How low can the lattice energy of rigid-ion SrBeF₄ be, over all crystal structures?

Ions are modelled as classical hard spheres with central point charges: Sr²⁺ of radius 1.2 Å, Be²⁺ of radius 0.35 Å and F⁻ of radius 1.35 Å. Two ions that don't overlap have the energy Z_i Z_j/r, with r in Å, so the unit is e²/(4πε₀ Å), about 14.4 eV. The radii only define a model, which needn't reproduce a real compound. Bound E₀, the infimum of the Ewald energy per formula unit over all periodic arrangements with the composition SrBeF₄, at any density and with any cell.

Bounds are rounded outwards (lower ones down, upper ones up), and the separate crystals' energies up. Gaps come from the printed bounds, as does the final percentage saved, which is rounded up.

Onsager spreads each charge over its ion's surface. By Newton's theorem no pair energy changes, and the total with the self-energies Z²/(2R) is a nonnegative field energy. So E₀ ≥ −(4/1.2 + 4/0.35 + 4/1.35)/2 ≈ −(3.3333 + 11.4286 + 2.963)/2 ≥ −8.87. Shells of like sign may overlap, since that only lowers their repulsion. So the cations' shells can grow by δ if the anions' shrink by δ. The best δ solves 4/(1.2 + δ)² + 4/(0.35 + δ)² = 4/(1.35 − δ)², and δ = 0.55 gives E₀ ≥ −(4/1.75 + 4/0.9 + 4/0.8)/2 ≈ −(2.2857 + 4.4444 + 5)/2 ≥ −5.87.

The contact distances are Sr–Sr 2.4, Sr–Be 1.55, Sr–F 2.55, Be–Be 0.7, Be–F 1.7, F–F 2.7, and the radius ratios are 0.89 and 0.26. Each structure type (or its antitype) below has its free parameters tuned within a range and is shrunk until ions touch. Only the nearest shells are listed.
type | F around Sr | F around Be | touching, to 0.5% | volume (Å³) | E, at most
zircon (c/a = 0.83) | 8 at 2.55–2.56, 4 at 4.44 | 4 at 1.70, 4 at 3.62 | Sr–F, Be–F, F–F | 94.4 | −4.555
TlAlF₄ (c/a = 1.71) | 8 at 3.02, 8 at 3.78 | 6 at 1.91, 16 at 4.27 | F–F | 95.1 | −4.138
The first is I4₁/amd (origin choice 1) with a = 7.679 and c/a = 0.834, Sr at (0, 0, 0), Be at (0, 0, 1/2), F at (0, 0.176, 0.339). Separate crystals, SrF₂ (fluorite type, −1.9759) + BeF₂ (ideal cristobalite type, −2.6196), give −4.595, which is lower.
The zircon type lies 1.315 above the better smearing bound. No shells overlap in it, so all of that is field energy.

More generally, replace each pair energy by a smooth h_ij(r) that is no larger beyond contact. If the matrix of Fourier transforms ĥ_ij(k) is positive semidefinite, the sum of h over all pairs and self-pairs is a sum of squares over k, so E₀ ≥ −[h_SrSr(0) + h_BeBe(0) + 4h_FF(0)]/2. A semidefinite program takes h_ij as a Gaussian-smoothed pair energy plus a polynomial in r² times a Gaussian, and interval arithmetic verifies it. Its dual is the relaxed optimum, a set of neighbour shells (uncertified, and counted only above 0.02 neighbours) that no crystal need have. Gaps are relative to the best lattice energy found.
method | F touching Sr | F touching Be | h_SrSr(0), h_BeBe(0), h_FF(0) | lower bound | gap | seconds (per Gaussian width)
ionic radii | – | – | 3.333, 11.429, 0.741 | −8.87 | 93% | –
shifted radii | – | – | 2.286, 4.444, 1.250 | −5.87 | 28% | –
degree 3 | 4.98 | 8.3 | 1.9515, 3.2932, 1.2276 | −5.078 | 11% | 0.3
degree 7 | 5.8 | 7.09 | 1.888, 3.152, 1.204 | −4.928 | 7.2% | 0.6
degree 15 | 6.04 | 6.92 | 1.878, 3.136, 1.203 | −4.913 | 6.9% | 1.7
degree 23 | 6.05 | 6.92 | 1.8780, 3.1360, 1.2024 | −4.912 | 6.9% | 2.8
So −4.912 ≤ E₀ ≤ −4.595.

nearest shells | relaxed optimum | zircon type
Sr around Sr | 4.72 at 4.57, 5.24 at 7.85 | 4 at 4.16, 4 at 6.15
Be around Sr | 5.18 at 3.73, 11.1 at 5.81 | 2 at 3.20, 4 at 4.16
F around Sr | 6.05 at 2.55, 12.9 at 4.27 | 8 at 2.55–2.56, 4 at 4.44
Be around Be | 8.35 at 2.93, 2.76 at 3.52 | 4 at 4.16, 4 at 6.15
F around Be | 6.92 at 1.70, 22.8 at 3.38 | 4 at 1.70, 4 at 3.62
F around F | 12.3 at 2.70, 12.2 at 4.17 | 1 at 2.70, 2 at 2.81
Without the hard cores between like charges, the bound falls to −5.263, and the optimum has F–F pairs at 2.11.

So forming SrBeF₄ from the separate crystals above can save at most 6.9% of their lattice energy.